Bounding an observable with 2-RDM conditions: one N–O π bond and two lone pairs of the molecule CCN=O

The molecule C₂H₅NO (SMILES CCN=O, with its heavy atoms numbered from the left). Its heavy atoms lie in the xy plane. Bond lengths in Å: N–O 1.21. We keep 6 electrons in 7 localized RHF/6-31G orbitals, and freeze the other 26. Filled in the mean field: 1 = sp(O), 2 = πz(N–O), 3 = p(O). Empty: 4 = πz*(N–O), 5 = outer p(O), 6 = outer sp(O), 7 = outer pz(O). Outer orbitals lie beyond the valence shells.

H = Σ h_pq E_pq + ½ Σ (pq|rs)(E_pq E_rs − δ_qr E_ps), where E_pq = a_p†a_q + b_p†b_q, and a and b annihilate up and down electrons. Our bounds are for this finite model, defined by these rounded integrals, with h_pq = h_qp, (pq|rs) = (qp|rs) = (rs|pq) and all others zero. Repulsion integrals under 15 were replaced by their mean field. All energies are in millihartree.
h11 = −4278, h22 = −3328, h33 = −3836, h44 = −2736, h55 = −2088, h66 = −2106, h77 = −2116, h15 = −60, h16 = 741, h24 = 745, h27 = 609, h35 = 783, h36 = 52, h47 = −557, h56 = 9
(11|11) = 872, (11|22) = 572, (11|33) = 750, (11|44) = 508, (11|55) = 608, (11|66) = 703, (11|77) = 609, (22|22) = 567, (22|33) = 572, (22|44) = 555, (22|55) = 480, (22|66) = 484, (22|77) = 523, (33|33) = 797, (33|44) = 513, (33|55) = 637, (33|66) = 616, (33|77) = 588, (44|44) = 607, (44|55) = 437, (44|66) = 434, (44|77) = 473, (55|55) = 559, (55|66) = 529, (55|77) = 508, (66|66) = 615, (66|77) = 531, (77|77) = 561
(12|12) = 73, (13|13) = 129, (14|14) = 59, (15|15) = 35, (16|16) = 144, (17|17) = 34, (23|23) = 25, (24|24) = 185, (26|26) = 22, (27|27) = 89, (34|34) = 16, (35|35) = 147, (36|36) = 38, (37|37) = 16, (46|46) = 16, (47|47) = 80, (56|56) = 76, (57|57) = 26, (67|67) = 75
(11|15) = 24, (11|16) = −215, (11|24) = −209, (11|27) = −133, (11|35) = −187, (11|36) = −16, (11|47) = 141, (22|16) = −103, (22|24) = −63, (22|27) = −101, (22|35) = −117, (22|47) = 77, (33|15) = 18, (33|16) = −170, (33|24) = −173, (33|27) = −133, (33|35) = −207, (33|36) = −19, (33|47) = 135, (44|16) = −89, (44|24) = 26, (44|27) = −106, (44|35) = −100, (44|47) = 41, (55|13) = −16, (55|15) = 15, (55|16) = −115, (55|24) = −126, (55|27) = −92, (55|35) = −137, (55|47) = 97, (66|13) = 17, (66|16) = −142, (66|24) = −155, (66|27) = −87, (66|35) = −125, (66|47) = 98, (77|16) = −116, (77|24) = −142, (77|27) = −97, (77|35) = −130, (77|47) = 105
(12|14) = −64, (12|17) = −25, (12|67) = 63, (13|15) = −32, (13|36) = −20, (13|56) = 85, (14|17) = 23, (14|67) = −57, (15|35) = −15, (15|36) = 32, (16|24) = 75, (16|27) = 82, (16|35) = 112, (16|47) = −79, (17|26) = 25, (17|46) = −23, (23|34) = −19, (23|57) = 21, (24|27) = 47, (24|35) = 76, (24|47) = −94, (26|46) = −17, (27|35) = 86, (27|47) = −68, (34|57) = −16, (35|47) = −80

We want two-sided bounds on A = s3, the probability that p(O) is singly occupied, in the lowest singlet. Which conditions matter for it? The variational 2-RDM (two-electron reduced density matrix) lower bound, or bootstrap, is a semidefinite program. Its unknowns are the one- and two-body moments (expectation values), and it minimizes ⟨H⟩ under conditions that the true state meets. The moments that it finds, the minimizer, need not be those of any state. They can be taken real, and averaged over spin rotations and the changes of orbitals' signs that leave H unchanged. We start with the sum rules ⟨N⟩ = 6, ⟨E_pq N⟩ = 6⟨E_pq⟩ and ⟨S²⟩ = 0, and with ⟨O†O⟩ ≥ 0 for every O that removes two electrons (the P condition), adds two (Q) or moves one (G). To bound A, we minimize ⟨A⟩ or ⟨−A⟩ instead, with the ceiling ⟨H⟩ ≤ −13622.92, which is just above the energy of multireference CISD (up to two electrons moved from 2220000 or 2022000). We build several such CI states with the help of the exact eigenvector, and pick one with a small error. At each step we try further conditions, going on to larger ones, up to a limit, if none gains much. We shortlist them by their results, and from that list keep the cheapest that narrows the range at least two thirds as much as the best. Tables also give the gain in the energy bound.

For orbital 1, say, α1 = a1†a1, β1 = b1†b1, α1′ = 1 − α1, n1 = E11, m1 = 2 − n1, S1 is its spin, and z1, s1 and d1 project on zero, single and double occupation. A configuration lists the number of electrons in each orbital. We compare with a trial state, here the lowest singlet eigenvector, at −13624.005. Its main configurations, with their weights rounded down, are 2220000 93.8%, 2022000 4.1%, 1210110 0.27%, 2111100 0.24%, 2110101 0.24%, 2200200 0.23%. Numbers are computed in floating point unless they are called proved. Proved bounds are rounded outwards. Unproved energies and gains can be off by 1 in their last digit, as we round them so that they add up. Working uses the printed numbers, an expectation value given without working uses the unrounded moments, and a 0 may be a small number rounded.

The trial state has ⟨A⟩ = 0.0083. Adding λA to H, made Hermitian, would change its energy by λ⟨A⟩ − ½χλ² to second order, with χ = 0.00626 per hartree. So actual states with a small extra energy g can shift ⟨A⟩ by about √(2χg). P, Q and G bound the energy by −13629.742, which is g = 6.822 below the ceiling, and that suggests a range of ±0.0092. Diagonalizing H + λA for all λ shows that actual singlet states within that g shift it by −0.0066 and +0.0370 at most.

Step 1. The range is 0.0000 to 0.0617, a width of 0.0617. We always look at the end that is further from the trial state's value. Here that is the upper end, the minimizer of ⟨−A⟩. We show a few of the moments, rounded, in units of 10⁻⁴. We mostly pick ones that differ a lot from the trial state's, or that A or a test below depends on.
moment | meaning | trial state | minimizer
m3 | holes in p(O) | 141 | 694
s3 | p(O) singly occupied | 83 | 617
z1 | sp(O) empty | 24 | 57
m2n4 | holes in πz(N–O) times electrons in πz*(N–O) | 1753 | 1884
S1·S3 | spin correlation of sp(O) and p(O) | −12 | −8
S3·S4 | spin correlation of p(O) and πz*(N–O) | 0 | −346
E42 | an electron from πz(N–O) to πz*(N–O) | 330 | 178
Against the trial state, the minimizer changes the terms of H that move no electrons by +24.67. Among the others, it saves most on moving an electron from πz(N–O) to πz*(N–O) (−7.13), then two electrons from πz(N–O) and p(O) to outer p(O) and outer pz(O) (−3.70), then a pair from sp(O) to outer sp(O) (−3.69).

To find the numbered tests, we scan thousands of simple inequalities at the minimizer, and pick a few that it breaks, favouring short ones with a large estimated gain.

(1) W = 2 S1·S6 + S1·S3 vanishes unless sp(O) has an unpaired electron. If only orbital 6 has one too, W ≥ −3/2, and if only 3 has, W ≥ −¾. If both have, W is ¾ in the quartet and −¾ ± ½√3 in the doublets. So, rounding down, W ≥ −(13/8) s1.
⟨(13/8) s1 + 2 S1·S6 + S1·S3⟩ = (13/8)(25) + 2(−23) + (−8) ≈ −13.4, which is impossible. The trial state gives 11.4.

(2) An odd number of electrons in πz(N–O), πz*(N–O) and outer pz(O) leaves a net spin. With Y = m2 − n4 − n7 + 1 and T = S2 + S4 + S7, Y + 2Tz is odd, so its square is at least 1, and averaging over rotations gives 3Y² + 4T² ≥ 3.
⟨Y²⟩ = ⟨1 + 3 m2 − n4 − n7 + 2 z2 + 2 d4 + 2 d7 − 2 m2n4 − 2 m2n7 + 2 n4n7⟩ = 10000 + 3(1002) − 1450 − 97 + 2(436) + 2(484) + 2(18) − 2(1884) − 2(157) + 2(83) = 9419
⟨T²⟩ = ⟨¾ s2 + ¾ s4 + ¾ s7 + 2 S2·S4 + 2 S2·S7 + 2 S4·S7⟩ = ¾(130) + ¾(481) + ¾(61) + 2(−41) + 2(−27) + 2(3) = 374
⟨3Y² + 4T² − 3⟩ = 3(9419) + 4(374) − 30000 = −247, which is impossible. The trial state gives 28.5.

(3) X = n4 + n7 − m2, the electrons in πz(N–O), πz*(N–O) and outer pz(O) less 2, takes integer values, so X² ≥ X.
⟨X⟩ = ⟨n4 + n7 − m2⟩ = 1450 + 97 − 1002 = 545
⟨X²⟩ = ⟨m2 + n4 + n7 + 2 z2 + 2 d4 + 2 d7 − 2 m2n4 − 2 m2n7 + 2 n4n7⟩ = 1002 + 1450 + 97 + 2(436) + 2(484) + 2(18) − 2(1884) − 2(157) + 2(83) = 509
⟨½X(X − 1)⟩ = ½(509) − ½(545) = −18, which is impossible. The trial state gives 10.8.

Erdahl's T1 condition is ⟨O†O + OO†⟩ ≥ 0 for any sum O of products of three annihilators. The three-body terms cancel. T2 is like T1, but for products of a creator followed by two annihilators. T2′ extends T2 by letting each of its two squares add its own single annihilators, on any of the same orbitals, to O. Braces limit O to some orbitals. Three sets in braces give the orbitals for each of O's three factors. Doublet or quartet limits O to that spin. We can ask that a few orbitals have a positive reduced density matrix, with only the electron numbers and spins that the other orbitals can complete. Its higher moments are new unknowns, shared with any other condition on those orbitals. A triangle inequality says that the probabilities of an occupation pattern on three spin orbitals and of its opposite have a nonnegative sum. The Brillouin conditions are ⟨[H, E_pq]⟩ = 0, which holds in any eigenstate.
A condition's cost is its number of Lagrange multipliers: one for an equation or inequality, and r(r + 1)/2 for each spin block with r rows, which makes 3724 for P, Q and G.
To search for good orbitals for a type of condition, we estimate the gains of many choices for the end that we look at, solve with up to three of the most promising, and list the best for that end. Other candidates may just take the orbitals of a numbered test. In all we solve with 19 conditions, and list 10. From a long list like this one we also drop some at random, but never the best of all for that end.
condition | cost | energy gain | least ⟨A⟩ | greatest ⟨A⟩ | width
(3) alone | 1 | 0.002 | 0.0000 | 0.0613 | 0.0613
(1) alone | 1 | 0.022 | 0.0000 | 0.0612 | 0.0612
Brillouin conditions | 21 | 0.000 | 0.0000 | 0.0617 | 0.0617
(2) for every choice of orbitals | 35 | 0.078 | 0.0000 | 0.0595 | 0.0595
density matrix of {2,4,7} | 105 | 0.600 | 0.0000 | 0.0539 | 0.0539
density matrix of {1,3,6} | 105 | 0.198 | 0.0000 | 0.0587 | 0.0587
quartet T2 on {1,3,5,6} | 300 | 0.621 | 0.0016 | 0.0562 | 0.0546
T1 on {1,2}{1,4,6}{2,4,7} | 396 | 0.943 | 0.0000 | 0.0523 | 0.0523
T2′ on {1,4,7}†{6}{1,4,7} | 396 | 0.312 | 0.0000 | 0.0574 | 0.0574
all triangle inequalities | 728 | 0.123 | 0.0000 | 0.0590 | 0.0590
The Brillouin conditions close 0% of the energy gap, and 0% of the range. We keep the density matrix of {2,4,7}.

Step 2. We look at the upper end, the minimizer of ⟨−A⟩.
moment | meaning | trial state | minimizer
m3 | holes in p(O) | 141 | 599
s3 | p(O) singly occupied | 83 | 539
z1 | sp(O) empty | 24 | 53
S3·S4 | spin correlation of p(O) and πz*(N–O) | 0 | −283
E42 | an electron from πz(N–O) to πz*(N–O) | 330 | 200

(4) W = S1·S6 − S1·S5 vanishes unless sp(O) has an unpaired electron. If only orbital 6 has one too, W ≥ −¾, and if only 5 has, W ≥ −¼. If both have, W is 0 in the quartet and ±½√3 in the doublets. So, rounding down, W ≥ −⅞ s1.
⟨⅞ s1 + S1·S6 − S1·S5⟩ = ⅞(29) + (−30) − 11 ≈ −15.6, which is impossible. The trial state gives 8.8.

(5) An odd number of electrons in πz(N–O), p(O) and outer p(O) leaves a net spin. With Y = m2 + m3 − n5 − 1 and T = S2 + S3 + 2 S4 + S5, Y + 2Tz is odd, so 3Y² + 4T² ≥ 3.
⟨Y²⟩ = ⟨1 − m2 − m3 + 3 n5 + 2 z2 + 2 z3 + 2 d5 + 2 m2m3 − 2 m2n5 − 2 m3n5⟩ = 10000 − 1028 − 599 + 3(163) + 2(436) + 2(30) + 2(32) + 2(140) − 2(90) − 2(228) = 9502
⟨T²⟩ = ⟨¾ s2 + ¾ s3 + 3 s4 + ¾ s5 + 2 S2·S3 + 4 S2·S4 + 2 S2·S5 + 4 S3·S4 + 2 S3·S5 + 4 S4·S5⟩ = ¾(156) + ¾(539) + 3(414) + ¾(100) + 2(−44) + 4(−34) + 2(−1) + 4(−283) + 2(−71) + 4(−1) ≈ 334
⟨3Y² + 4T² − 3⟩ = 3(9502) + 4(334) − 30000 = −158, which is impossible. The trial state gives 203.

We solve with 22 conditions, and list 10.
condition | cost | energy gain | least ⟨A⟩ | greatest ⟨A⟩ | width
(5) alone | 1 | 0.000 | 0.0000 | 0.0535 | 0.0535
(4) alone | 1 | 0.068 | 0.0000 | 0.0534 | 0.0534
Brillouin conditions | 21 | 0.000 | 0.0000 | 0.0538 | 0.0538
density matrix of {1,2,6} | 105 | 0.281 | 0.0000 | 0.0511 | 0.0511
density matrix of {1,5,6} | 105 | 0.141 | 0.0000 | 0.0528 | 0.0528
T2 on {1,6}†{3,5}{1,3,5,6} | 355 | 0.485 | 0.0000 | 0.0497 | 0.0497
quartet T2 on {1,2,3,4,7}†{1,6,7}{2,6,7} | 465 | 0.538 | 0.0000 | 0.0500 | 0.0500
T1 on {1,2,4,6,7} | 875 | 1.132 | 0.0000 | 0.0454 | 0.0454
density matrix of {1,3,5,6} | 902 | 1.606 | 0.0025 | 0.0408 | 0.0383
T2 on {1,3,5,6}†{1,5}{1,3,5,6} | 1386 | 0.694 | 0.0011 | 0.0481 | 0.0470
We keep the density matrix of {1,3,5,6}.

Step 3. We look at the upper end, the minimizer of ⟨−A⟩.
moment | meaning | trial state | minimizer
m3 | holes in p(O) | 141 | 471
s3 | p(O) singly occupied | 83 | 408
m2n4 | holes in πz(N–O) times electrons in πz*(N–O) | 1753 | 1844
S3·S4 | spin correlation of p(O) and πz*(N–O) | 0 | −198
E42 | an electron from πz(N–O) to πz*(N–O) | 330 | 224

(6) This tests the amplitude for moving two electrons from πz(N–O) and outer p(O) to p(O) and outer pz(O) with the T2 operators u = b3†a2a4, v = b5†a2a7 and w = b5†a4a7, writing (u,v) for ⟨u†v + vu†⟩.
(u,u) = ⟨α2β3′α4 + α2′β3α4′⟩ = ⟨½ m2 − ¼ m2m3 − ¼ m2n4 + ¼ m3n4 + ⅓ S2·S3 + ⅓ S2·S4 + ⅓ S3·S4⟩ = ½(1009) − ¼(138) − ¼(1844) + ¼(381) + ⅓(−33) + ⅓(−35) + ⅓(−198) ≈ 15.6
(v,v) = ⟨α2β5′α7 + α2′β5α7′⟩ = ⟨½ n7 + ¼ m2n5 − ¼ m2n7 − ¼ n5n7 + ⅓ S2·S5 + ⅓ S2·S7 + ⅓ S5·S7⟩ = ½(85) + ¼(85) − ¼(103) − ¼(50) + ⅓(6) + ⅓(−36) + ⅓(1) ≈ 15.8
(w,w) = ⟨α4β5′α7 + α4′β5α7′⟩ = ⟨½ n5 − ¼ n4n5 + ¼ n4n7 − ¼ n5n7 + ⅓ S4·S5 + ⅓ S4·S7 + ⅓ S5·S7⟩ = ½(159) − ¼(37) + ¼(31) − ¼(50) + ⅓(−7) + ⅓(−3) + ⅓(1) = 62.5
(u,v) = ⟨−a4†b5†b3a7⟩ = ⟨−⅙ E43E57 − ⅓ E53E47⟩ = −⅙(−15) − ⅓(17) ≈ −3.2
(u,w) = ⟨a7†b3†b5a2⟩ = ⟨⅙ E32E75 + ⅓ E72E35⟩ = ⅙(−76) + ⅓(130) ≈ 31
(v,w) = ⟨−a4†a2β5 + a4†a2α7⟩ = ⟨−⅓ E42n5 + ⅙ E42n7 − ⅙ E52E45 − ⅙ E72E47⟩ = −⅓(−16) + ⅙(8) − ⅙(−16) − ⅙(6) ≈ 8.3
For O = 2u + v − w, (O,O) = 4(15.6) + 15.8 + 62.5 + 4(−3.2) − 4(31) − 2(8.3) = −12.7, which is impossible. The trial state gives 39.

(7) This tests the amplitude for moving two electrons from sp(O) and outer sp(O) to πz(N–O) and outer pz(O) with the T1 operators u = a2a4a7 and v = a1a4a6.
(u,u) = ⟨α2α4α7 + α2′α4′α7′⟩ = ⟨½ m2 − ¼ m2n4 − ¼ m2n7 + ¼ n4n7 + ⅓ S2·S4 + ⅓ S2·S7 + ⅓ S4·S7⟩ = ½(1009) − ¼(1844) − ¼(103) + ¼(31) + ⅓(−35) + ⅓(−36) + ⅓(−3) ≈ 0.8
(v,v) = ⟨α1α4α6 + α1′α4′α6′⟩ = ⟨½ m1 − ¼ m1n4 − ¼ m1n6 + ¼ n4n6 + ⅓ S1·S4 + ⅓ S1·S6 + ⅓ S4·S6⟩ = ½(129) − ¼(86) − ¼(147) + ¼(50) + ⅓(6) + ⅓(−41) + ⅓(5) = 8.75
(u,v) = ⟨a2†a7†a6a1⟩ = ⟨⅙ E21E76 − ⅙ E71E26⟩ = ⅙(−30) − ⅙(0) = −5
For O = 3u + v, (O,O) = 9(0.8) + 8.75 + 6(−5) = −14.05, which is impossible. The trial state gives 7.4.

We solve with 32 conditions, and list 10.
condition | cost | energy gain | least ⟨A⟩ | greatest ⟨A⟩ | width
(6) alone | 1 | 0.000 | 0.0025 | 0.0406 | 0.0381
(7) alone | 1 | 0.025 | 0.0026 | 0.0405 | 0.0379
(7) with any coefficients | 3 | 0.041 | 0.0026 | 0.0404 | 0.0378
(6) with any coefficients | 6 | 0.000 | 0.0025 | 0.0406 | 0.0381
Brillouin conditions | 21 | 0.000 | 0.0026 | 0.0408 | 0.0382
quartet T1 | 630 | 0.320 | 0.0027 | 0.0380 | 0.0353
T1 on {1,2,4,6,7} | 875 | 0.706 | 0.0030 | 0.0359 | 0.0329
density matrices of {1,2,6,7} and {1,4,6,7} | 1804 | 0.914 | 0.0032 | 0.0353 | 0.0321
T1 on {1,2,3,4,6,7} | 2695 | 0.949 | 0.0031 | 0.0341 | 0.0310
T2′ on {1,2,4,6,7}†{1,4,7}{1,2,4,7} | 4120 | 0.811 | 0.0031 | 0.0364 | 0.0333
We keep T1 on {1,2,4,6,7}.

Step 4. We look at the upper end, the minimizer of ⟨−A⟩.
moment | meaning | trial state | minimizer
m3 | holes in p(O) | 141 | 423
s3 | p(O) singly occupied | 83 | 359
S3·S4 | spin correlation of p(O) and πz*(N–O) | 0 | −161
E42 | an electron from πz(N–O) to πz*(N–O) | 330 | 236
E72E53 | electrons from πz(N–O) to outer pz(O) and from p(O) to outer p(O) | −989 | −1102

We solve with 26 conditions, and list 10.
condition | cost | energy gain | least ⟨A⟩ | greatest ⟨A⟩ | width
Brillouin conditions | 21 | 0.002 | 0.0030 | 0.0358 | 0.0328
density matrix of {1,2,3} | 105 | 0.000 | 0.0030 | 0.0359 | 0.0329
density matrix of {2,3,5,7} | 902 | 0.126 | 0.0031 | 0.0344 | 0.0313
T1 on {3,5}{1,2,4}{1,2,4,6,7} | 1074 | 0.449 | 0.0031 | 0.0332 | 0.0301
T2′ on {3,5,7}†{5,7}{2,3,4} | 1252 | 0.001 | 0.0030 | 0.0358 | 0.0328
density matrices of {2,3,4,5} and {2,3,5,7} | 1804 | 0.194 | 0.0032 | 0.0335 | 0.0303
T1 on {1,2,3,5,6,7} | 2695 | 0.269 | 0.0031 | 0.0343 | 0.0312
T2′ on {4,5,7}†{2,3,4}{2,4,5,7} | 2863 | 0.002 | 0.0030 | 0.0358 | 0.0328
all of T1 | 6958 | 0.917 | 0.0036 | 0.0306 | 0.0270
T2′ on {1,2,4,6,7}†{1,2,4}{1,2,6,7} | 7140 | 0.443 | 0.0034 | 0.0336 | 0.0302
We keep all of T1.

In one more step we solve with 20 conditions, but the one that we would keep narrows the range by only 4%. We stop without it.

For comparison, we add whole conditions to P, Q and G in place of ours.
condition | cost | energy gap | width | width with the Brillouin conditions too
all of T1 | 6958 | 2.462 | 0.0334 | 0.0334
all of T2′ | 74781 | 0.173 | 0.0118 | 0.0117

For the conditions that we kept, the Lagrange multipliers write A and −A as constants plus terms with nonnegative expectation values (sum-of-squares certificates, too long to print). Rounding them and the trial state, checking in exact arithmetic and rounding the result outwards proves 0.0035 ≤ ⟨A⟩ ≤ 0.0307.